Bound states of a network with nine attractive vertices and one lead

The wires are AB, AD, DE, GH, GI, GJ, IK, JL, LM of length 1; AC, AM, EF, EG of length 2. A half-infinite lead starts at C. A continuous ψ has the energy ∫ψ′² + Σαψ(vertex)², with α = −3 at C, I and J; α = −2 at A, B, D, F, L and M; α = 0 at G and K; α = 2 at E and H. Count the levels λ = −κ² below the continuum, and bound them.

Bounds on λ and κ are rounded outwards (lower ones down, upper ones up), and for the supersolution κ coth κℓ is rounded down and κ/sinh κℓ up. Percentages and factors come from the printed bounds, and are rounded up.

For given vertex values, named after the vertices, the least energy is approached with ψ linear on the wires and nearly constant on the leads:

A² − B² − 5C²/2 + 4E² − 3F²/2 + 7G²/2 + 3H² − I² − J² + K² − M²/2 − 2AB − AC − 2AD − AM − 2DE − EF − EG − 2GH − 2GI − 2GJ − 2IK − 2JL − 2LM
= −(B + A)² − (5/2)(C + A/5)² − (3/2)(F + E/3)² + 3(H − G/3)² + (K − I)² − 2(I + G/2)² + (21/10)(A − 10D/21 − 5M/21)² − (10/21)(D + 21E/10 + M/2)² + (94/15)(E − 15G/188 + 15M/188)² + (4091/1128)(G − 1128J/4091 + 45M/4091)² − (5219/4091)(J + 4091L/5219 − 45M/5219)² + (4091/5219)(L − 5264M/4091)² − (15039/8182)M².

With seven negative squares, there are exactly seven negative levels.

Cutting every wire at its midpoint lowers all levels, and forcing ψ = 0 at a vertex's neighbours raises the lowest. Either way, each attractive vertex is left at the centre of a star, whose κ solves one equation.

vertex | cut star | pinned star
A | κ[2 tanh(κ/2) + 2 tanh(κ)] = 2, κ ≤ 0.888 | unbound: Σ1/ℓ = 3 ≥ 2
B | κ[tanh(κ/2)] = 2, κ ≤ 2.4 | κ[coth(κ)] = 2, κ ≥ 1.91
C | κ[1 + tanh(κ)] = 3, κ ≤ 1.566 | κ[1 + coth(2κ)] = 3, κ ≥ 1.49
D, L | κ[2 tanh(κ/2)] = 2, κ ≤ 1.544 | unbound: Σ1/ℓ = 2 ≥ 2
F | κ[tanh(κ)] = 2, κ ≤ 2.066 | κ[coth(2κ)] = 2, κ ≥ 1.99
I, J | κ[2 tanh(κ/2)] = 3, κ ≤ 1.981 | κ[2 coth(κ)] = 3, κ ≥ 1.28
M | κ[tanh(κ/2) + tanh(κ)] = 2, κ ≤ 1.362 | κ[coth(κ) + coth(2κ)] = 2, κ ≥ 0.742

So −5.76 ≤ λ₁ ≤ −3.96.

For given vertex values, the least energy plus κ²∫ψ² is a quadratic form. Its matrix Q has the diagonal α + κ×(leads) + Σκ coth κℓ and the off-diagonals −κ/sinh κℓ. At κ = 2, (κ coth κℓ, κ/sinh κℓ) is (2.074, 0.552) for ℓ = 1; (2.001, 0.074) for ℓ = 2. Rounded down and applied to (1, 8, 1, 1, 1, 100, 1, 1, 1, 1, 1, 1, 1), Q gives

A: 6.150×1 − 0.552×(8 + 1) − 0.074×(1 + 1) = 1.034
B: 0.074×8 − 0.552×1 = 0.04
C: 1.001×1 − 0.074×1 = 0.927
D: 2.148×1 − 0.552×(1 + 1) = 1.044
E: 8.076×1 − 0.552×1 − 0.074×(100 + 1) = 0.05
F: 0.001×100 − 0.074×1 = 0.026
G: 8.223×1 − 0.074×1 − 0.552×(1 + 1 + 1) = 6.493
H: 4.074×1 − 0.552×1 = 3.522
I: 1.148×1 − 0.552×(1 + 1) = 0.044
J: 1.148×1 − 0.552×(1 + 1) = 0.044
K: 2.074×1 − 0.552×1 = 1.522
L: 2.148×1 − 0.552×(1 + 1) = 1.044
M: 2.075×1 − 0.074×1 − 0.552×1 = 1.449

Such a positive vector with no negative row (a supersolution) makes Q positive semidefinite, so λ₁ ≥ −4. In general Q has one negative pivot for each level below −κ². Take the pivots from A to M.

At κ = 2 they are 6.15, 0.025, 0.999, 2.00, 7.93, 0.00066, 8.22, 4.04, 1.11, 1.11, 1.80, 1.88, 1.91, and at 1.999 the negative one is F's −0.00033, so −4.0000 ≤ λ₁ ≤ −3.9960.
At κ = 1.976 they are 6.06, 0.0020, 0.928, 0.665, 7.54, −0.023, 8.14, 4.02, 1.07, 1.07, 1.76, 1.81, 1.77, and at 1.975 the negative ones are D's −0.78 and F's −0.024, so −3.9046 ≤ λ₂ ≤ −3.9006.
At κ = 1.609 they are 4.71, −0.352, 0.221, 1.42, 6.65, −0.388, 6.84, 3.68, 0.419, 0.409, 0.643, 0.338, 0.023, and at 1.608 the negative ones are B's −0.35, F's −0.39 and M's −0.016, so −2.5889 ≤ λ₃ ≤ −2.5856.
At κ = 1.52 they are 4.40, −0.438, 0.043, 1.26, 6.34, −0.476, 6.54, 3.60, 0.269, 0.248, −0.294, 0.427, 0.054, and at 1.519 the negative ones are B's −0.44, F's −0.48, K's −0.31 and M's −0.082, so −2.3104 ≤ λ₄ ≤ −2.3073.
At κ = 1.499 they are 4.33, −0.458, 0.0016, 1.02, 6.18, −0.497, 6.47, 3.58, 0.234, 0.208, −0.729, −0.200, 3.63, and at 1.498 the negative ones are B's −0.46, C's −0.00040, F's −0.50, K's −0.75 and L's −0.22, so −2.2471 ≤ λ₅ ≤ −2.2440.
At κ = 1.013 they are 2.74, −0.941, −0.958, 0.456, 3.84, −0.970, 4.99, 3.18, −0.509, −0.464, 2.87, 2.11, 0.0017, and at 1.012 the negative ones are B's −0.94, C's −0.96, F's −0.97, I's −0.51, J's −0.47 and M's −0.00087, so −1.0262 ≤ λ₆ ≤ −1.0241.
At κ = 0.792 they are 2.12, −1.18, −1.38, 0.149, −0.529, −0.921, 4.73, 3.03, −0.780, −0.738, 2.31, 1.48, 0.027, and at 0.791 the negative ones are B's −1.2, C's −1.4, E's −0.58, F's −0.94, I's −0.78, J's −0.74 and M's −0.028, so −0.6273 ≤ λ₇ ≤ −0.6256.

Against those upper bounds, κ² of the deepest cut stars overstates the binding energies by at most 45%, 9.5%, 52%, 71%, 9.3%, a factor of 2.4 and a factor of 3.9, and the supersolution, with κ set just above the numerical ground state's, overstates the first by at most 0.11%.